A one-dimensional mixture of three Bose gases and one Fermi gas with contact repulsion

Spinless particles fill an infinite line, with ħ = 1, total density 1 and pair potentials λc δ(x − x′). We bound the ground-state energy per particle, E, at λ = 0.02, 0.1, 1 and 5.

Species | Density | Mass | c with A | c with B | c with C | c with D
A (boson) | 0.5 | 1 | 6 | 3 | 3 | 7
B (boson) | 0.3 | 2 | 3 | 4 | 4 | 2
C (boson) | 0.1 | 1 | 3 | 4 | 5 | 3
D (fermion) | 0.1 | 5 | 7 | 2 | 3 | –

Bounds on E and e(γ) are rounded outwards (lower ones down, upper ones up). Gaps come from the printed numbers.

A Lieb–Liniger gas of density n, inverse mass μ and coupling g has the energy density μn³e(γ)/2, with γ = g/(μn). Here e rises from γ at weak coupling to π²/3, and is enclosed from its integral equation, at the unrounded γ. The lowest state of any symmetry is bosonic, so this is a lower bound for any set of species that share μ and g. Split H into such pieces, where the μ's of those that hold a species add to at most its 1/mass, and the g's of those that hold a pair to at most its λc. The pieces' energies add to a lower bound. Like fermions never meet, so their coupling counts as ∞.

λ | Piece | n | μ | g | γ | e(γ) ≥ | Energy
0.02 | ABCD | 1 | 0.15 | 0.04 | 0.267 | 0.2128 | 0.01596
0.02 | ABC | 0.9 | 0.23 | 0.02 | 0.0966 | 0.08447 | 0.00708
0.02 | AD | 0.6 | 0.05 | 0.023 | 0.767 | 0.5192 | 0.00280
0.02 | BC | 0.4 | 0.119 | 0.02 | 0.420 | 0.3159 | 0.00120
0.02 | A | 0.5 | 0.57 | 0.037 | 0.130 | 0.1110 | 0.00395
0.02 | C | 0.1 | 0.501 | 0.02 | 0.399 | 0.3023 | 0.00008
So E ≥ 0.0310. Unused coupling: AD 0.077, CD 0.02.
0.1 | ABCD | 1 | 0.2 | 0.2 | 1.00 | 0.6391 | 0.06391
0.1 | ABC | 0.9 | 0.2 | 0.1 | 0.556 | 0.3995 | 0.02912
0.1 | BC | 0.4 | 0.098 | 0.1 | 2.55 | 1.226 | 0.00384
0.1 | A | 0.5 | 0.6 | 0.3 | 1.00 | 0.6391 | 0.02397
0.1 | C | 0.1 | 0.502 | 0.1 | 1.99 | 1.047 | 0.00026
So E ≥ 0.1211. Unused coupling: AD 0.5, CD 0.1.
1 | ABCD | 1 | 0.2 | 1.4 | 7.00 | 2.042 | 0.2042
1 | ABC | 0.9 | 0.3 | 1.6 | 5.93 | 1.908 | 0.2086
1 | A | 0.5 | 0.5 | 3 | 12.0 | 2.434 | 0.0761
1 | C | 0.1 | 0.5 | 2 | 40.0 | 2.984 | 0.0007
So E ≥ 0.489. Unused coupling: AD 5.6, BB 1, BC 1, BD 0.6, CD 1.6.
5 | ABCD | 1 | 0.2 | 5.1 | 25.5 | 2.831 | 0.2831
5 | ABC | 0.9 | 0.3 | 6 | 22.2 | 2.773 | 0.3032
5 | AC | 0.6 | 0.46 | 3.84 | 13.9 | 2.527 | 0.1255
5 | A | 0.5 | 0.04 | 15.06 | 753 | 3.272 | 0.0082
5 | C | 0.1 | 0.04 | 10.06 | 2520 | 3.284 | 0.0001
So E ≥ 0.720. Unused coupling: AB 3.9, AC 0.06, AD 29.9, BB 8.9, BC 8.9, BD 4.9, CD 9.9.

From above, a group of species shares one Lieb–Liniger wavefunction, with μ averaged over its particles and g over its pairs. Groups that overlap are independent, and add the mean field λc n n′ for each two of their species. Separate domains divide the line; n is then the density inside one, and its energy is weighted by its share.

λ | Group | Domain (share) | n | μ | g | γ | e(γ) ≤ | Energy
0.02 | ABC | 1 (1) | 0.9 | 5/6 | 67/810 | 0.110 | 0.09554 | 0.02902
0.02 | D | 1 (1) | 0.1 | 0.2 | ∞ | ∞ | 3.290 | 0.00033
Mean field adds 0.00880, so E ≤ 0.0382.
0.1 | AC | 1 (0.65) | 12/13 | 1 | 37/72 | 0.557 | 0.4003 | 0.10233
0.1 | B | 2 (0.35) | 6/7 | 0.5 | 0.4 | 0.933 | 0.6062 | 0.03340
0.1 | D | 2 (0.35) | 2/7 | 0.2 | ∞ | ∞ | 3.290 | 0.00269
Mean field adds 0.01714, so E ≤ 0.1556.
1 | ABC | 1 (0.92) | 45/46 | 5/6 | 335/81 | 5.07 | 1.781 | 0.6392
1 | D | 2 (0.08) | 1.25 | 0.2 | ∞ | ∞ | 3.290 | 0.0514
So E ≤ 0.691.
5 | AC | 1 (0.66) | 10/11 | 1 | 925/36 | 28.3 | 2.872 | 0.7121
5 | B | 2 (0.27) | 10/9 | 0.5 | 20 | 36.0 | 2.954 | 0.2735
5 | D | 3 (0.07) | 10/7 | 0.2 | ∞ | ∞ | 3.290 | 0.0671
So E ≤ 1.053.

Method | λ = 0.02 | λ = 0.1 | λ = 1 | λ = 5
E ≥, pieces of one species (0.04 s per λ) | 0.0153 | 0.0555 | 0.173 | 0.216
E ≥, pieces of up to two species (0.1 s) | 0.0265 | 0.1033 | 0.395 | 0.546
E ≥, pieces of up to three species (0.2 s) | 0.0301 | 0.1164 | 0.465 | 0.686
E ≥, pieces of up to four species (0.2 s) | 0.0310 | 0.1211 | 0.489 | 0.720
E ≤, all independent | 0.0386 | 0.1716 | 1.334 | 6.017
E ≤, one group | 1.2666 | 1.2666 | 1.267 | 1.267
E ≤, all apart | 0.0534 | 0.1893 | 0.744 | 1.064
E ≤, best grouping | 0.0382 | 0.1556 | 0.691 | 1.053
best gap/upper bound | 19% | 22% | 29% | 32%